Relaxation rate of a facilitated spin chain with a softened constraint

In equilibrium the sites of an infinite chain independently hold 0 or 1, with probabilities 2/3 and 1/3. Site i is redrawn at rate 1 if at least one of the sets {i − 1} and {i + 1, i + 3} holds only 1's, and at rate 1/10 otherwise. Bound the generator's gap Δ.

All bounds are rounded outwards (lower ones down, upper ones up). The percentage width comes from the printed bounds, as does the percentage after “at least”, which is rounded down.

Minus the generator is H = Σhᵢ, where hᵢ = g(1 − average over site i), and the rate g depends on the context, which is written with a dot for that site. Comparison with independent sites gives Δ ≥ 1/10.

On 2 free sites (in parentheses) between fixed ones, the nonzero blocks of H are
0(00,01,10,11)000 (and 2 more with this spectrum): [[2,−1,−1,0], [−2,3,0,−1], [−2,0,12,−10], [0,−2,−20,22]]/30, characteristic polynomial x(10x − 1)(50x² − 60x + 7), eigenvalues 0, 1/10, (6 − √22)/10, (6 + √22)/10
0(00,01,10,11)010 (and 2 more with this spectrum): [[2,−1,−1,0], [−2,12,0,−10], [−2,0,12,−10], [0,−20,−20,40]]/30, characteristic polynomial x(5x − 2)(5x² − 9x + 1), eigenvalues 0, (9 − √61)/10, 2/5, (9 + √61)/10
0(00,01,10,11)101: [[11,−10,−1,0], [−20,21,0,−1], [−2,0,12,−10], [0,−2,−20,22]]/30, eigenvalues 0, 1/10, 1, 11/10
0(00,01,10,11)111 (and 6 more with this spectrum): [[11,−10,−1,0], [−20,30,0,−10], [−2,0,12,−10], [0,−20,−20,40]]/30, characteristic polynomial x(x − 1)(10x² − 21x + 5), eigenvalues 0, (21 − √241)/20, 1, (21 + √241)/20
1(00,01,10,11)101 (and 1 more with this spectrum): [[2,−1,−1,0], [−2,3,0,−1], [−2,0,3,−1], [0,−2,−2,4]]/3, eigenvalues 0, 1 (×2), 2

On 3 free sites, the slowest blocks of H are
0(000,001,010,011,100,101,110,111)000 (and 1 more with this spectrum): [[3,−1,−1,0,−1,0,0,0], [−2,4,0,−1,0,−1,0,0], [−2,0,13,−10,0,0,−1,0], [0,−2,−20,23,0,0,0,−1], [−2,0,0,0,13,−1,−10,0], [0,−2,0,0,−2,14,0,−10], [0,0,−2,0,−20,0,32,−10], [0,0,0,−2,0,−20,−20,42]]/30, characteristic polynomial x(10x − 1)(10x − 11)(50x² − 60x + 7)(500x³ − 1200x² + 505x − 51), eigenvalues 0, 1/10, (6 − √22)/10, 0.153, 0.351, …
0(000,001,010,011,100,101,110,111)010 (and 1 more with this spectrum): [[3,−1,−1,0,−1,0,0,0], [−2,13,0,−10,0,−1,0,0], [−2,0,13,−10,0,0,−1,0], [0,−20,−20,41,0,0,0,−1], [−2,0,0,0,13,−1,−10,0], [0,−2,0,0,−2,14,0,−10], [0,0,−2,0,−20,0,32,−10], [0,0,0,−2,0,−20,−20,42]]/30, eigenvalues 0, 1/10, 0.145, 0.336, 0.442, …

Upper bounds. A test function Σₓe^(ikx)uₓ gives Δ ≤ f/S, its Dirichlet form over its variance, per site. Below, [w] is 1 where the string w occurs and 0 elsewhere. For u = [0000] at k = 0, f sums probability × rate × |change|² over one direction of each move that contributes: 000(1→0)000 64/2187 × 1/15 × 16; 000(1→0)001 32/2187 × 1/15 × 9; 000(1→0)01 16/729 × 1/15 × 4; 000(1→0)100 32/2187 × 1/15 × 1; 000(1→0)101 16/2187 × 2/3 × 1; 000(1→0)110 16/2187 × 1/15 × 1; 000(1→0)111 8/2187 × 2/3 × 1; 100(1→0)000 32/2187 × 1/15 × 9; 100(1→0)001 16/2187 × 1/15 × 4; 100(1→0)01 8/729 × 1/15 × 1; 10(1→0)000 16/729 × 1/15 × 4; 10(1→0)001 8/729 × 1/15 × 1; 1(1→0)000 8/243 × 2/3 × 1. S is the Fourier sum of the covariances at all distances, and both come from unrounded values. The best few distinct bounds from each length of string, with k the best multiple of π/2 or π/3 for each u:
u | mean | covariance at distance 0, 1, … | k | S | f | Δ ≤
[0] | 2/3 | 2/9 | 0 | 2/9 | 14/135 | 7/15
[00] | 4/9 | 20/81, 8/81 | 0 | 4/9 | 44/405 | 11/45
[01] | 2/9 | 14/81, −4/81 | π | 22/81 | 46/405 | 23/55
[000] | 8/27 | 152/729, 80/729, 32/729 | 0 | 376/729 | 76/729 | 19/94
[001] | 4/27 | 92/729, −16/729, −16/729 | π/2 | 124/729 | 232/3645 | 58/155
[0000] | 16/81 | 1040/6561, 608/6561, 320/6561, 128/6561 | 0 | 3152/6561 | 3104/32805 | 194/985
[00000] | 32/243 | 0.114, 0.0704, 0.0412, 0.0217, … | 0 | 7840/19683 | 4816/59049 | 43/210
[000000] | 64/729 | 0.0801, 0.0508, 0.0313, 0.0183, … | 0 | 0.308 | 0.0675 | 0.220
Optimizing u on 2, 3, 7, 9 sites (2, 4, 64, 256 parameters, 0.6 s) gives Δ ≤ 0.223, 0.186, 0.17450, 0.17428 at k = 0.

Lower bounds. Let εₘ be the least nonzero level of m consecutive terms with the worst fixed boundary. Terms more than 3 apart commute, so their products are ≥ 0, and ‖h‖ ≤ 1. Squaring the block and adding its translates, as Knabe did, then gives Δ ≥ (mεₘ − 3²)/(m − 3), which no length below makes positive. More flexibly, a semidefinite program makes Σᵢⱼhᵢhⱼ/(m − |i − j|) − γΣhᵢ/m + Y⊗1 − 1⊗Y ≥ 0 on the block, where Y acts on the excited states of m − 1 terms, within each class of strings that they connect. Over all translates Y cancels and only distant products are missing, so H² ≥ γH and Δ ≥ γ.
m | largest matrix | εₘ ≥ | that boundary | unknowns in Y | γ | seconds
4 | 16 | 0.1158 | 0…000 | 448 | 0.135 | 0.2
5 | 32 | 0.1235 | 0…000 | 1920 | 0.1727 | 2
6 | 64 | 0.1254 | 0…000 | 7936 | 0.17367 | 84
7 | 128 | 0.1266 | 0…000 | – | not run | 0.1
8 | 256 | 0.1270 | 0…000 | – | not run | 0.5

What mattered at m = 5. Each version of that inequality is limited by a worst block state (uncertified), whose products at distance 0, 1, … add up to about the best γ, in units of its energy. With Y = 0 it has 56, 27, 2, 12, 3% of its energy on successive terms, whereas Y forces equal shares.
version | % of its energy in the leading contexts | products by distance | γ
Y = 0 | 0·101: 18, 0·100: 18, 0·111: 17, 0·000: 14, the rest: 33 | 0.543, −0.201, 0.077, −0.509, 0.019 | none
no products beyond distance 3 | 0·000: 32, 0·001: 12, 0·010: 11, 0·100: 8, the rest: 37 | 0.363, −0.188, 0.052, −0.063 | 0.163
full | 0·000: 51, 1·000: 14, 0·001: 12, 0·010: 8, the rest: 15 | 0.306, −0.161, 0.035, −0.011, 0.004 | 0.1727

So 0.17367 ≤ Δ ≤ 0.17428, a width of 0.35% of the upper bound. The level ε₈ ≤ 0.1271, with 71, 20, 4, 4, 1, <1, <1, ≈0% of its energy on successive terms (averaged over its degenerate states), lies at least 26% below Δ: the ends put it inside the bulk gap.